Charge transfer with four strictly correlated electrons on 8 sites of a simple cubic lattice

A finite lattice model has four electrons, at most two per site. The sites are A (2,0,0), B (2,1,0), C (0,0,1), D (1,0,1), E (1,1,1), F (2,1,1), G (1,2,1), H (2,2,1). The screened pair energy 120 exp(−r/5)/r is rounded to w = 98, 64, 49, 40, 34, 30, 24 at squared distances r² = 1, 2, 3, 4, 5, 6, 8. A pair on one site has w = 150. For 0 ≤ x ≤ 0.6 the mean occupations are ρ = A x, B 0.1 + x, C 1.2 − x, D 0.6 − x, E 0.5, F 0.1 + x, G 1.1 − x, H 0.4. A plan is a mixture of configurations (lists of occupied sites) with these means, and V(x) is the least mean repulsion of any plan.

The pair energies are
    A   B   C   D   E   F   G   H
A 150  98  34  64  49  64  30  34
B     150  30  49  64  98  49  64
C         150  98  64  34  34  24
D             150  98  64  40  34
E                 150  98  98  64
F                     150  64  98
G                         150  98
H                             150

Lower bounds. For a potential u on the sites, let c be the least of repulsion minus summed u over the 266 configurations. Averaging over a plan gives V(x) ≥ c + Σ u_i ρ_i(x), a line of slope u_A + u_B + u_F − u_C − u_D − u_G. Each u below is optimal at the stated x, and a configuration that attains c is in brackets.
1. At x = 0, u = (0, 30, 135, 123, 177, 79, 141, 73) has c = 309 − 453 = −144 (ACEG) and Σuρ = 519.5 − 290x, so V ≥ 375.5 − 290x.
2. At x = 0.6, u = (63, 112, 0, 55, 143, 146, 64, 68) has c = 373 − 386 = −13 (ABEH) and Σuρ = 227.9 + 202x, so V ≥ 214.9 + 202x.
3. Lines 1 and 2 cross at x ≈ 0.33, where u = (0, 41, 31, 74, 132, 94, 113, 84) has c = 269 − 247 = 22 (ACEH) and Σuρ = 319 − 83x, so V ≥ 341 − 83x.
4. Lines 1 and 3 cross at x ≈ 0.17, where u = (0, 30, 90, 74, 128, 79, 113, 73) has c = 309 − 331 = −22 (ACEG) and Σuρ = 380.8 − 168x, so V ≥ 358.8 − 168x.
5. Lines 2 and 3 cross at x ≈ 0.44, where u = (11, 56, 0, 59, 143, 109, 108, 79) has c = 260 − 228 = 32 (ACFG) and Σuρ = 273.8 + 9x, so V ≥ 305.8 + 9x.
6. Lines 1 and 4 cross at x ≈ 0.14, where u = (0, 30, 121, 105, 159, 79, 113, 73) has c = 309 − 393 = −84 (ACEG) and Σuρ = 452.1 − 230x, so V ≥ 368.1 − 230x.
7. Lines 3 and 4 cross at x ≈ 0.21, where u = (0, 41, 35, 74, 128, 90, 113, 84) has c = 269 − 247 = 22 (ACEH) and Σuρ = 321.4 − 91x, so V ≥ 343.4 − 91x.
8. Lines 3 and 5 cross at x ≈ 0.38, where u = (0, 41, 15, 74, 132, 94, 97, 68) has c = 269 − 215 = 54 (ACEH) and Σuρ = 275.8 − 51x, so V ≥ 329.8 − 51x.
9. Lines 2 and 5 cross at x ≈ 0.47, where u = (63, 112, 0, 55, 143, 127, 112, 97) has c = 388 − 430 = −42 (ABEG) and Σuρ = 290.4 + 135x, so V ≥ 248.4 + 135x.
10. Lines 1 and 6 cross at x ≈ 0.12, where u = (0, 30, 135, 119, 173, 79, 127, 73) has c = 309 − 435 = −126 (ACEG) and Σuρ = 499.7 − 272x, so V ≥ 373.7 − 272x.
11. Lines 5 and 9 cross at x ≈ 0.46, where u = (49, 98, 0, 55, 143, 113, 112, 83) has c = 388 − 402 = −14 (ABEG) and Σuρ = 282 + 93x, so V ≥ 268 + 93x.

Upper bounds. At both ends, and wherever the highest line changes, a plan attains it:
x = 0: 0.3 CDGH + 0.2 CCEG + 0.1 BCEG + 0.1 CDEG + 0.1 CDFG + 0.1 CDGG + 0.1 CEGH costs 0.3·328 + 0.2·444 + 0.1·339 + 0.1·432 + 0.1·334 + 0.1·396 + 0.1·382 = 375.5.
Lines 1 and 10, x = 1.8/18 = 0.1: 0.3 CDGH + 0.2 BCEG + 0.2 CDFG + 0.1 ACEG + 0.1 CCEG + 0.1 CEGH costs 0.3·328 + 0.2·339 + 0.2·334 + 0.1·309 + 0.1·444 + 0.1·382 = 346.5.
Lines 10 and 6, x = 5.6/42 = 2/15: 4/15 CDGH + 7/30 BCEG + 0.2 CDFG + 2/15 ACEG + 0.1 CEGH + 1/30 CCEH + 1/30 CCFG costs (4/15)·328 + (7/30)·339 + 0.2·334 + (2/15)·309 + 0.1·382 + (1/30)·390 + (1/30)·350 = 10123/30.
Lines 6 and 4, x = 9.3/62 = 0.15: 0.25 BCEG + 0.25 CDGH + 0.2 CDFG + 0.1 ACEG + 0.1 CEGH + 0.05 ACEH + 0.05 CCFG costs 0.25·339 + 0.25·328 + 0.2·334 + 0.1·309 + 0.1·382 + 0.05·269 + 0.05·350 = 333.6.
Lines 4 and 7, x = 15.4/77 = 0.2: 0.3 BCEG + 0.3 CDFG + 0.1 ACEH + 0.1 ACGH + 0.1 CDGH + 0.1 CEGH costs 0.3·339 + 0.3·334 + 0.1·269 + 0.1·254 + 0.1·328 + 0.1·382 = 325.2.
Lines 7 and 3, x = 2.4/8 = 0.3: 0.2 ACFG + 0.2 BCEG + 0.2 CDFG + 0.1 ACEH + 0.1 BCEH + 0.1 BDGH + 0.1 CEGH costs 0.2·260 + 0.2·339 + 0.2·334 + 0.1·269 + 0.1·310 + 0.1·334 + 0.1·382 = 316.1.
Lines 3 and 8, x = 11.2/32 = 0.35: 0.25 ACFG + 0.15 BCEG + 0.15 BCEH + 0.15 BDGH + 0.1 ACEH + 0.1 CDFG + 0.1 CEFG costs 0.25·260 + 0.15·339 + 0.15·310 + 0.15·334 + 0.1·269 + 0.1·334 + 0.1·392 = 311.95.
Lines 8 and 5, x = 24/60 = 0.4: 0.4 ACFG + 0.3 BCEH + 0.1 BDEG + 0.1 BDGH + 0.1 CEFG costs 0.4·260 + 0.3·310 + 0.1·398 + 0.1·334 + 0.1·392 = 309.4.
Lines 5 and 11, x = 37.8/84 = 0.45: 0.35 ACFG + 0.35 BCEH + 0.15 BDFG + 0.05 AEFG + 0.05 AEGH + 0.05 BCEG costs 0.35·260 + 0.35·310 + 0.15·364 + 0.05·403 + 0.05·373 + 0.05·339 = 309.85.
Lines 11 and 9, x = 19.6/42 = 7/15: 11/30 BCEH + 1/3 ACFG + 2/15 BDFG + 1/15 AEFG + 1/30 ABEG + 1/30 AEGH + 1/30 BCFG costs (11/30)·310 + (1/3)·260 + (2/15)·364 + (1/15)·403 + (1/30)·388 + (1/30)·373 + (1/30)·309 = 311.4.
Lines 9 and 2, x = 33.5/67 = 0.5: 0.3 ACFG + 0.3 BCEH + 0.1 ABEH + 0.1 AEFG + 0.1 BCFG + 0.1 BDFG costs 0.3·260 + 0.3·310 + 0.1·373 + 0.1·403 + 0.1·309 + 0.1·364 = 315.9.
x = 0.6: 0.3 ABEH + 0.3 BCFG + 0.2 ACFG + 0.1 AEFH + 0.1 BCEF costs 0.3·373 + 0.3·309 + 0.2·260 + 0.1·407 + 0.1·388 = 336.1.
Mixing neighbouring plans attains it in between, so V is exact throughout. Its greatest sag below its end-to-end chord is 40.57, and relative to that the largest gap was 82% with 2 lines, 14% with 3 or 4, 4.8% with 5 to 8 and 1.2% with 9 or 10.

At a kink two potentials are optimal, so their difference stops a combination of counts n from fluctuating:
x | slope | in every optimal plan
0.1 | −290 → −272 | 7n(G) + 2n(DE) = 9
2/15 | −272 → −230 | n(ABFH) = 1
0.15 | −230 → −168 | n(CDE) = 2
0.2 | −168 → −91 | n(BFH) − 5n(C) = −4
0.3 | −91 → −83 | n(EF) − n(C) = 0
0.35 | −83 → −51 | n(CGH) = 2
0.4 | −51 → 9 | 2n(BF) − 13n(CD) = −11
0.45 | 9 → 93 | 19n(B) + 17n(A) − 2n(CE) − 4n(D) = 15, and also n(AB) = 1
7/15 | 93 → 135 | n(ABFH) = 2
0.5 | 135 → 202 | 19n(F) − 29n(H) − 48n(G) = −29, and also n(FH) = 1
For any bias b between 9 and 93, V(x) − bx is least at x = 0.45.